Temple and Schur bounds for Cu₃Fe₂ as a 5-site fragment of the triangular lattice

Sites 1, 3, 4 are Cu²⁺ (s = 1/2); sites 2, 5 are Fe³⁺ (s = 5/2). H = Σ J Sᵢ·Sⱼ over 6 bonds (model values, cm⁻¹):
J = 60 on 1–2, 2–3, 2–4
J = 40 on 3–5
J = −10 on 1–3, 3–4
Bound E(S), the lowest energy of total spin S, and find the ground state's spin.

Bounds are rounded outwards (lower ones down, upper ones up), and the squared elements w and the terms of Schur's sum are rounded up. Errors and differences come from the printed numbers.

With S(…) summing spins, H is H₀ = 60 S(1,4)·S₂ + 40 S(1,2,4,5)·S₃ plus V = −50 S₁·S₃ + 20 S₂·S₃ − 50 S₃·S₄. If S(1,4), S(1,2,4) and S(1,2,4,5) have spins a, b and c, H₀ has Kambe's levels ε = −30 a(a+1) + 30 b(b+1) − 20 c(c+1) + 20 S(S+1) − 277.5. Piece by piece,
  −50 S₁·S₃ ≥ −50×(1/2)×(1/2) = −12.5
  20 S₂·S₃ ≥ −20×(1/2)×(5/2 + 1) = −35
  −50 S₃·S₄ ≥ −50×(1/2)×(1/2) = −12.5
So V ≥ −12.5 − 35 − 12.5 = −60.

By Weyl, a sector's nth level is at least its nth ε − 60; ρ is this bound for n = 2. Its first Kambe state has ⟨H⟩ = η ≥ E, where each bond of V adds J × projection factors × the dot product of the groups it joins. V's squared elements w to other states follow from 6j symbols, and only nonzero ones are listed. Temple gives E ≥ η − Σw/(ρ − η) if η < ρ. The Schur complement gives E ≥ L if L < ρ and Σ w/(ε − 60 − L) ≤ η − L.

S = 7/2, 8 multiplets: (a, b, c) = (1, 3/2, 4) at ε = −310, (1, 5/2, 4) at −160, (1, 3/2, 3) at −150, (0, 5/2, 4) at −100, …
  η = −310 − 50×(−3/40)×(−5/2) + 20×(21/40)×(−5/2) − 50×(−3/40)×(−5/2) = −355, and ρ = −220.
  To (1, 5/2, 4) at −160: w = (−50 − 2×20 − 50)²×7/384 < 357.3
  To (1, 3/2, 3) at −150: w = (−50 − 7×20 − 50)²×27/1280 = 1215
  To (1, 5/2, 3) at 0: w = (−50 − 2×20 − 50)²×7/1920 < 71.46
  Temple: E ≥ −355 − 1643.76/135 ≥ −367.18.
  Schur: L = −365.51 works, as 357.3/145.51 + 1215/155.51 + 71.46/305.51 ≤ 2.456 + 7.814 + 0.234 = 10.504 ≤ 10.51.

S = 5/2, 8 multiplets: (a, b, c) = (1, 3/2, 3) at ε = −290, (1, 3/2, 2) at −170, (1, 5/2, 3) at −140, (0, 5/2, 3) at −80, …
  η = −290 − 50×(−7/120)×(−2) + 20×(49/120)×(−2) − 50×(−7/120)×(−2) = −318, and ρ = −230.
  To (1, 3/2, 2) at −170: w = (−50 − 7×20 − 50)²×8/225 = 2048
  To (1, 5/2, 3) at −140: w = (−50 − 2×20 − 50)²×7/200 = 686
  To (1, 5/2, 2) at −20: w = (−50 − 2×20 − 50)²×7/600 < 228.7
  Temple: E ≥ −318 − 2962.7/88 ≥ −351.67, worse than Weyl's −350.
  Schur: L = −342 works, as 2048/112 + 686/142 + 228.7/262 ≤ 18.286 + 4.831 + 0.873 = 23.99 ≤ 24.

S = 3/2, 8 multiplets: (a, b, c) = (1, 3/2, 2) at ε = −270, (1, 3/2, 1) at −190, (1, 5/2, 2) at −120, (0, 5/2, 2) at −60, …
  η = −270 − 50×(−1/60)×(−3/2) + 20×(7/60)×(−3/2) − 50×(−1/60)×(−3/2) = −276, and ρ = −250.
  To (1, 3/2, 1) at −190: w = (−50 − 7×20 − 50)²×63/1600 = 2268
  To (1, 5/2, 2) at −120: w = (−50 − 2×20 − 50)²×21/400 = 1029
  To (1, 5/2, 1) at −40: w = (−50 − 2×20 − 50)²×21/800 = 514.5
  Temple: E ≥ −276 − 3811.5/26 ≥ −422.60, worse than Weyl's −330.
  Schur: L = −318.76 works, as 2268/68.76 + 1029/138.76 + 514.5/218.76 ≤ 32.985 + 7.416 + 2.352 = 42.753 ≤ 42.76.

Diagonalization certifies −361.2068 ≤ E(7/2) ≤ −361.2067. Errors from that upper end, relative to η − E ≈ −355 + 361.2067 = 6.2067, with Schur and Ritz keeping the lowest Kambe states exactly:
  Weyl: ≥ −370 (142%)
  Temple: ≥ −367.18 (96.2%)
  1 state: ≥ −365.51 (69%), ≤ −355 (100%)
  2 states: ≥ −363.64 (39%), ≤ −356.96 (68%)
  3 states: ≥ −361.239 (0.52%), ≤ −361.08 (2.0%)
  5 states: ≥ −361.2069 (<0.01%), ≤ −361.2060 (0.011%)
Second-order perturbation theory, −355 − 357.3/150 − 1215/160 − 71.46/310 ≈ −365.21, is too low by 64% of η − E.

For other spins Weyl gives E(1/2) ≥ −310 from (1, 3/2, 1), E(9/2) ≥ −240 from (1, 5/2, 5), E(11/2) ≥ −50 from (1, 7/2, 6), and no less for the rest. So S = 7/2 is lowest, by between −342 + 361.2067 = 19.2067 and −318 + 361.2068 = 43.2068 cm⁻¹.